Is there a complete gap above band 1 of a tetragonal lattice with space group P4?

An atom in the infinite continuum has H = −∇² + V with

V = 2 cos z + 1.5 (cos x sin z + cos y sin z) + [cos(2x + y) + cos(x − 2y)].

The coordinates are the phases bᵢ·r of the cell's reciprocal basis, so ∇² = ∂x² + ∂y² + 1.5∂z², with energies in units of ħ²b₁²/2m. Reciprocal vectors G = (h, j, l) have integer entries, and |G|² = h² + j² + 1.5l². Bound Δ = min E₂(k) − max E₁(k), over the whole Brillouin zone of the primitive cell.

Bounds are rounded outwards (lower ones down, upper ones up), and squared distances are rounded up. Percentages and bounds on Δ come from the printed numbers, unless marked “before rounding” or “by slope”.

Term by term V ≥ −(2×1 + 1.5×2 + 1×2) = −7, and subdividing the cell proves V ≥ v = −5.61. Treated as separate oscillators (uncertified), the wells give Δ ≈ 0.66.

well at (in units of π) | per primitive cell | V | curvatures κ | quanta √(2κ) | lowest level
(1, 1, 0.69) | 1 | −5.61 | 5.41, 6.25, 6.25 | 3.29, 3.54, 3.54 | −0.43
(0.18, 0.56, 1.15) | 4 | −4.18 | 2.13, 5.25, 6.15 | 2.06, 3.24, 3.51 | 0.23

Symmetry and time reversal leave 1/8 of the zone, a polyhedron with corners Γ = (0, 0, 0), Z = (0, 0, 1/2), M = (1/2, 1/2, 0), M′ = (1/2, −1/2, 0), A = (1/2, 1/2, 1/2) and A′ = (1/2, −1/2, 1/2), where |k|² ≤ 7/8. Plane waves up to a cutoff give upper bounds. On the rest H(k) ≥ d(G) = (|G| − |k|max)² − 5.61. If every d exceeds −0.8, subtracting Σ V|G⟩⟨G|V/(d + 0.8) over them (Schur) gives a lower matrix, whose levels below −0.8 are lower bounds at every k. Where a coarse search puts the edges, the two matrices give:

G² up to | waves | least d | E₁ at A | E₂ at X = (1/2, 0, 0)
4 | 31 | (√5 − 0.935)² − 5.61 ≈ −3.9 | ≤ −0.791, no lower bound | ≤ −0.874, no lower bound
7 | 73 | (√8 − 0.935)² − 5.61 ≈ −2.0 | ≤ −1.126, no lower bound | ≤ −1.024, no lower bound
11.5 | 153 | (√13 − 0.935)² − 5.61 ≈ 1.5 | [−1.373, −1.272] | [−1.104, −1.086]
18.5 | 291 | (√19 − 0.935)² − 5.61 ≈ 6.1 | [−1.3060, −1.3003] | [−1.0913, −1.0902]
25 | 425 | (√26 − 0.935)² − 5.61 ≈ 11.7 | [−1.30360, −1.30301] | [−1.09072, −1.09061]

With 425 waves, the symmetry points and corners show that Δ ≤ −1.09 + 1.304 = 0.214:

k | levels for V = 0 | E₁ | E₂
Γ | 0, 1 (×4) | [−1.442, −1.441] | [−0.954, −0.953]
X = (1/2, 0, 0) | 1/4 (×2) | [−1.355, −1.354] | [−1.091, −1.090]
Z | 3/8 (×2) | [−1.424, −1.423] | [−0.952, −0.951]
M | 1/2 (×4) | [−1.313, −1.312] | [−0.957, −0.956]
R = (1/2, 0, 1/2) | 5/8 (×4) | [−1.344, −1.342] | [−1.071, −1.070]
A | 7/8 (×8) | [−1.304, −1.303] | [−0.940, −0.939]

In between, use that H(k) − |k|² is affine in k. Cut the domain into eight cells and freeze the lowest state of each centre. Its energy is at least E₁ and convex in k, so the corners prove E₁ ≤ −1.046:

corners (worst 6 cells) | top Ritz value there
Γ, (1/2, 0, 1/4), M′, A′ | −1.204, −1.275, −1.157, −1.046
Γ, Z, (1/2, 0, 1/2), A′ | −1.182, −1.352, −1.235, −1.048
Γ, Z, A, (1/2, 0, 1/2) | −1.182, −1.352, −1.048, −1.235
Γ, M, M′, (1/2, 0, 1/4) | −1.317, −1.071, −1.070, −1.270
Γ, (1/2, 0, 1/4), (1/2, 0, 1/2), A′ | −1.159, −1.307, −1.250, −1.076
Γ, (1/2, 0, 1/4), A, (1/2, 0, 1/2) | −1.159, −1.307, −1.076, −1.250

For E₂, cut the domain afresh, and in each cell add to the lower matrix a large multiple of the projector on the centre's lowest state. That has rank one, so the least eigenvalue μ is still at most E₂. For any point c, μ − |k − c|² is concave in k, so its least value at the corners bounds the whole cell. With rounded entries this gives E₂ ≥ −1.233:

corners (worst 6 cells) | μ there | c | squared distance to c | least difference
Γ, Z, A, (1/2, 0, 1/2) | −0.982, −0.960, −0.993, −1.116 | (0.3, 0.13, 0.3) | 0.242, 0.167, 0.237, 0.117 | −1.233
Γ, Z, (1/2, 0, 1/2), A′ | −0.982, −0.960, −1.115, −0.995 | (0.3, −0.13, 0.3) | 0.242, 0.167, 0.117, 0.237 | −1.232
Γ, (1/2, 0, 1/4), (1/2, 0, 1/2), A′ | −0.992, −1.099, −1.089, −0.961 | (0.29, −0.12, 0.29) | 0.225, 0.061, 0.125, 0.255 | −1.217
Γ, (1/2, 0, 1/4), A, (1/2, 0, 1/2) | −0.992, −1.100, −0.959, −1.090 | (0.29, 0.12, 0.29) | 0.225, 0.061, 0.255, 0.125 | −1.217
Γ, (1/2, 0, 1/4), M′, A′ | −0.995, −1.095, −0.969, −0.952 | (0.27, −0.21, 0.24) | 0.204, 0.098, 0.224, 0.239 | −1.199
Γ, M, A, (1/2, 0, 1/4) | −0.995, −0.968, −0.952, −1.097 | (0.27, 0.21, 0.24) | 0.204, 0.224, 0.239, 0.098 | −1.199

Conversely, E₁ ≥ −1.30360 at A and E₂ ≤ −1.09061 at X = (1/2, 0, 0), so Δ ≤ 0.21299. The slack is the distance to that, as a share of its size. Now bisect the worst cell repeatedly, each half keeping its parent's bound if that is better. Here the corner values and distances aren't rounded. For comparison, the last column uses only that √(E + 5.61) has slope at most 1 in k, with at least as many cells.

cells | max E₁ ≤ | min E₂ ≥ | Δ ≥ | slack | time | Δ ≥, by slope
3 + 3 | −0.883 | −1.317 | −0.434 | 304% | 1.2 s | −5.625
8 + 8 | −1.046 | −1.229 | −0.183 | 186% | 4.4 s | −4.308
40 + 40 | −1.222 | −1.129 | 0.093 | 56% | 25 s | −2.361
200 + 200 | −1.293 | −1.094 | 0.199 | 6.6% | 130 s | −1.142
800 + 800 | −1.30298 | −1.09072 | 0.21226 | 0.34% | 600 s | −0.614

So 0.21226 ≤ Δ ≤ 0.21299, and the gap is complete. Before rounding, the cutoff's uncertainty in the two levels behind the upper bound makes up 95% of this interval. Discarding the cells whose bounds rule them out puts the minimum within 0.3 of X = (1/2, 0, 0), up to symmetry. The oscillator estimate is about 3.1 times the gap.

The same proof at other depths gives:

V scaled by | max E₁ | min E₂ | Δ
0.25 | [0.497, 0.498] | [0.128, 0.130] | [−0.370, −0.367]
0.5 | [−0.003, 0.002] | [−0.184, −0.179] | [−0.186, −0.176]
0.75 | [−0.608, −0.602] | [−0.606, −0.600] | [−0.004, 0.008]
1 | [−1.30360, −1.30298] | [−1.09072, −1.09061] | [0.21226, 0.21299]

The gap opens between 0.5 and 1 times this depth.